Contact forces on a line: energy bounds for AAABC with masses 6 : 2 : 1

Particles on a continuous line, at zero total momentum, have H = Σpᵢ²/2mᵢ − Σgᵢⱼ δ(xᵢ − xⱼ), with ħ = 1, masses m_A = 6, m_B = 2 and m_C = 1, and couplings g_AA = 1, g_AB = 3, g_AC = 1 and g_BC = 2. Like particles are bosons. Bound the bottom E of the spectrum of AAABC, and test its stability.

Bounds given as decimals are rounded outwards (lower ones down, upper ones up), and decimal values of ε down. Percentages come from the printed numbers.

Pairs. If the kinetic energy is shared out as Σaᵢⱼpᵢⱼ², with pᵢⱼ conjugate to xᵢ − xⱼ, each attractive pair contributes at least −g²/4a. With μ the reduced mass, the naive a = 1/(8μ) drops the pairs' overall motion, and Hall and Post's a = (mᵢ + mⱼ)/(2μΣm) does not. Their optimized version also mixes spectators' momenta into each pᵢⱼ (particles are numbered alphabetically). Percentages are gaps to the best upper bound, relative to its size.
The attractive pairs AA, AB, AC and BC get a = (1/24, 1/12, 7/48, 3/16) and E ≥ 3 × (−6) + 3 × (−27) + 3 × (−12/7) − 16/3 = −2299/21 (124%), or a = (2/21, 8/63, 7/36, 3/28) and E ≥ 3 × (−21/8) + 3 × (−567/32) + 3 × (−9/7) − 28/3 ≥ −74.23 (52%). With p₁₂ = (p₁ − p₂)/2, p₁₄ = (p₁ − p₄)/2 + (1/20)(p₂ + p₃) + (3/40)p₅, p₁₅ = (p₁ − p₅)/2 + (65/166)(p₂ + p₃) + (33/83)p₄ and p₄₅ = (p₄ − p₅)/2 + (63/172)(p₁ + p₂ + p₃), the shares can be a = (0.059111, 0.18546, 0.12276, 0.26931), rounded down, and E ≥ −58.91 (21%).

Orderings. Cut space into the orderings of the particles, and split each contact's g into shares y and y′ for the two orderings that meet there. In one ordering, give the particles numbers u that step up by y from left to right. Completing the squares |∂ᵢΨ + 2mᵢuᵢΨ|², with Σmu shifted to 0, absorbs those shares and leaves the energy ε = −2[Σmu² − (Σmu)²/Σm], so E ≥ min ε. One choice is y = g/2. Another is Barta's, 2mᵢuᵢ = −∂ᵢ ln ψ for ψ = exp(−Σκᵢⱼ|xᵢ − xⱼ|) with κ = μg, and then ε is ψ's local energy. Mirror images are counted together.
Here κ = 3 (AA), 9/2 (AB), 6/7 (AC) and 4/3 (BC).
ordering | ε for y = g/2 | 2mu from ψ | its ε
AAABC | −106/3 | −159/14, −75/14, 9/14, 73/6, 82/21 | −57.81
AAACB | −454/21 | −159/14, −75/14, 9/14, 26/21, 89/6 | −68.95
AABAC | −2110/21 | −159/14, −75/14, 19/6, 135/14, 82/21 | −31.02
AABCA | −1942/21 | −159/14, −75/14, 19/6, 46/21, 159/14 | −28.80
AACAB | −706/21 | −159/14, −75/14, −10/21, 33/14, 89/6 | −68.73
AACBA | −1846/21 | −159/14, −75/14, −10/21, 35/6, 159/14 | −32.51
ABAAC | −1984/21 | −159/14, −35/6, 51/14, 135/14, 82/21 | −35.74
ABACA | −2299/21 | −159/14, −35/6, 51/14, 46/21, 159/14 | −33.51
ACAAB | −661/21 | −159/14, −46/21, −51/14, 33/14, 89/6 | −69.73
BAAAC | −162/7 | −89/6, −33/14, 51/14, 135/14, 82/21 | −71.95
Halving is limited by ABACA, where u = (0, 3/2, 3, 7/2, 4) and E ≥ −2[667/4 − (97/2)²/21] = −2299/21 (124%). Barta's choice is limited by BAAAC, and gives E ≥ −71.95 (47%).

Best shares. Maximizing min ε, with y + y′ ≥ g at each contact, is a convex problem, whose solution is rounded here. The last column compares its multipliers with the orderings' probabilities in the best one-term trial state, each rounded so that they add up to 1.
ordering | y | ε | probability
AAABC | 0.5, 0.5, 2.59, −0.54 | −49.94 | 0.186 / 0.174
AAACB | 0.5, 0.5, 0.43, 2.54 | −50.00 | 0.064 / 0.054
AABAC | 0.5, 1.42, 0.41, 1.03 | −49.79 | 0.149 / 0.174
AABCA | 0.5, 1.59, 0.43, −0.03 | −49.76 | 0.042 / 0.054
AACAB | 0.5, 0.24, 0.57, 2.6 | −49.93 | 0.052 / 0.045
AACBA | 0.5, 0.1, 1.57, 0.4 | −49.85 | 0.036 / 0.045
ABAAC | 0.26, 1.58, 0.5, 1.07 | −49.72 | 0.153 / 0.174
ABACA | 0.36, 1.41, 0.9, −0.07 | −50.00 | 0.044 / 0.053
ACAAB | 0.03, 0.76, 0.5, 2.64 | −49.73 | 0.062 / 0.053
BAAAC | 2.74, 0.5, 0.5, 0.97 | −49.93 | 0.212 / 0.174
So E ≥ −50.00, and with six decimals in y, E ≥ −49.86 (2.2%, 0.08 s).

Upper bounds. The state exp(−Σ c × gap between neighbours) is continuous if each rate c depends only on the two groups that the gap separates, and an ordering then has weight Π1/c, as does its mirror image.
Barta's ψ has c = 159/14 (A|AABC), 89/6 (B|AAAC), 82/21 (C|AAAB), 117/7 (AA|ABC), 361/21 (AB|AAC), 569/42 (AC|AAB) and 225/14 (BC|AAA), and the weighted mean of its unrounded ε gives E ≤ −47.23. Rates (13, 13, 4, 18, 18, 15, 15) give −48.50, and a sum of six such terms gives −48.79 (3.3 s).

Result. The same method bounds the fragments, whose energies are the break-up thresholds. For the whole cluster, −49.86 ≤ E ≤ −48.79. The thresholds obey E(AAAB) ≥ −41.32, E(AABC) ≥ −25.72, E(AAB) + E(AC) ≥ −20.60 and E(ABC) + E(AA) ≥ −11.43, and the rest are no lower than the last, so AAABC is stable by at least 7.4.